Glauber dynamics of the three-state Potts model on the two-leg ladder

Every site of the two-leg ladder (each site has 2 leg bonds and 1 rung bond) has a colour a, b or c. A configuration's weight has a factor 2/5 per leg bond with equal colours, 6/5 per rung bond with equal colours and 2 per a. At rate 1 each site is redrawn given the rest. Bound the generator's least nonzero decay rate Δ, for all large periodic systems whose length is a multiple of 6 cells.

All bounds and ranges are rounded outwards (lower limits down, upper ones up). The percentage width comes from the printed bounds.

Dobrushin's bound. A one-site difference between two coupled copies heals at rate 1. It spreads to a neighbour no faster than its influence, the total variation by which it changes that neighbour's law. So Δ ≥ 1 − Σ influence. Throughout, outside neighbours are treated as independent, even if shared or adjacent, which only adds cases. A site's law, as one neighbour (the partner) changes, with one row for each value of its odds, up to symmetry:
other neighbours | odds a:b:c without the partner | odds if the partner is a, b, c | influence
leg bond:
leg a, rung a | 24:25:25 | 48:125:125, 24:10:25, 24:25:10 | 15/59
leg a, rung b | 4:6:5 | 8:30:25, 20:12:25, 2:3:1 | 11/38
leg b, rung a | 12:2:5 | 24:10:25, 60:4:25, 6:1:1 | 81/236
leg b, rung c | 5:1:3 | 2:1:3, 25:2:15, 25:5:6 | 13/36
leg b, rung b | 50:12:25 | 20:12:25, 250:24:125, 25:6:5 | 235/684
rung bond:
leg aa | 8:25:25 | 48:125:125, 8:30:25, 8:25:30 | 5/63
leg ab | 4:2:5 | 24:10:25, 20:12:25, 2:1:3 | 9/118
leg bc | 5:1:1 | 6:1:1, 25:6:5, 25:5:6 | 1/18
leg bb | 50:4:25 | 60:4:25, 250:24:125, 25:2:15 | 295/3738
Here 1 − (2·13/36 + 1·5/63) gives Δ ≥ 25/126.

Pairs. Minus the generator is a sum H of projectors hₓ = 1 − (conditional average over site x), which commute unless adjacent, so H² ≥ H + Σ{h,h′} over bonds. Also {h,h′} ≥ −c(h + h′), with c the two sites' maximal correlation given the rest. The largest distinct values:
bond | their odds without each other | joint weights | c²
leg | 12:2:5, 5:1:3 | [[120,60,180], [50,4,30], [125,25,30]] | 0.1152
leg | 50:12:25, 50:12:25 | [[2500,1500,3125], [1500,144,750], [3125,750,625]] | 0.1091
leg | 50:12:25, 5:1:3 | [[500,250,750], [300,24,180], [625,125,150]] | 0.1153
leg | 5:1:3, 5:1:3 | [[50,25,75], [25,2,15], [75,15,18]] | 0.1228
rung | 8:25:25, 8:25:25 | [[384,1000,1000], [1000,3750,3125], [1000,3125,3750]] | 25/3969
rung | 4:2:5, 4:2:5 | [[48,20,50], [20,12,25], [50,25,75]] | 0.00563
rung | 4:2:5, 50:4:25 | [[600,40,250], [250,24,125], [625,50,375]] | 0.00580
rung | 50:4:25, 50:4:25 | [[7500,500,3125], [500,48,250], [3125,250,1875]] | 0.00603
So c ≤ 0.3505 on leg bonds and 5/63 on rung bonds. Then 1 − (2·0.3505 + 1·5/63) gives Δ ≥ 0.219.

The coefficient of h may depend on the other sites, which h leaves alone. An exact check shows {h,h′} + ah + a′h′ ≥ 0 with these a, listed by the site's odds without its partner, for partner a, b, c:
leg bond: 24:25:25 → 0.3, 0.24, 0.24; 50:12:25 → 0.35, 0.34, 0.3; 50:25:12 → 0.35, 0.3, 0.34; 4:6:5 → 0.31, 0.31, 0.25; 12:2:5 → 0.35, 0.3, 0.31; 5:1:3 → 0.37, 0.31, 0.36; 12:5:2 → 0.35, 0.31, 0.3; 5:3:1 → 0.37, 0.36, 0.31; 4:5:6 → 0.31, 0.25, 0.31
rung bond: 8:25:25 → 0.09, 0.08, 0.08; 50:4:25 → 0.09, 0.02, 0.07; 50:25:4 → 0.09, 0.07, 0.02; 4:2:5 → 0.11, 0.03, 0.08; 4:5:2 → 0.11, 0.08, 0.03; 5:1:1 → 0.07, 0.03, 0.03
Over its bonds, a site's a add up, for example, to 0.24 + 0.35 + 0.11 = 0.7 amid leg ab, rung a; 0.24 + 0.35 + 0.11 = 0.7 amid leg ac, rung a; 0.35 + 0.31 + 0.03 = 0.69 amid leg ab, rung b; 0.25 + 0.37 + 0.08 = 0.7 amid leg ac, rung b; 0.37 + 0.25 + 0.08 = 0.7 amid leg ab, rung c; 0.35 + 0.31 + 0.03 = 0.69 amid leg ac, rung c; 0.31 + 0.31 + 0.07 = 0.69 amid leg bc, rung a. The largest possible sum is 0.7, so Δ ≥ 0.3.

Clusters. A semidefinite program shares the products in H² among the bonds and the connected sets of k sites, so that each set's Σb{h,h′} + Σah is ≥ 0 for every boundary. Then Δ ≥ 1 − Σa, summed over the sets that contain a site.
k | shapes | boundary cases | Δ ≥ (each a constant) | Δ ≥ (each a depends on the neighbours) | unknowns in the latter | seconds
2 | 2 | 66 | 0.219 | 0.319 | 45 | 0.1
3 | 2 | 363 | 0.333 | 0.379 | 167 | 6
Without the positive products of non-neighbours, k = 3 gives 0.363.

Upper bound. Δ ≤ ⟨H²⟩/⟨H⟩ for any test function. Take Σεₓuₓ, with u = 1, 0, 0 on a, b, c and ε changing sign across leg bonds only. With dₓ = hₓuₓ, the ratio is 1 + 2Σ_bonds Re(ε*ε′)⟨dd′⟩/Σ_sites |ε|²⟨d²⟩. Each average lies between its extremes over all boundary conditions of a surrounding patch:
patch | ⟨d²⟩ | ⟨dd′⟩ leg | ⟨dd′⟩ rung | Δ ≤
6 sites (0.02 s) | 0.187 to 0.215 | 0.0505 to 0.0605 | −0.0129 to −0.0099 | 0.485
10 sites (0.05 s) | 0.197 to 0.207 | 0.0532 to 0.0566 | −0.0121 to −0.011 | 0.433
12 sites (0.2 s) | 0.201 to 0.206 | 0.0535 to 0.0561 | −0.012 to −0.0112 | 0.427
Per cell, the last is 1 + (−4·0.0535 − 2·0.0112)/(2·0.206). So 0.379 ≤ Δ ≤ 0.427, a width of 11% of the upper bound.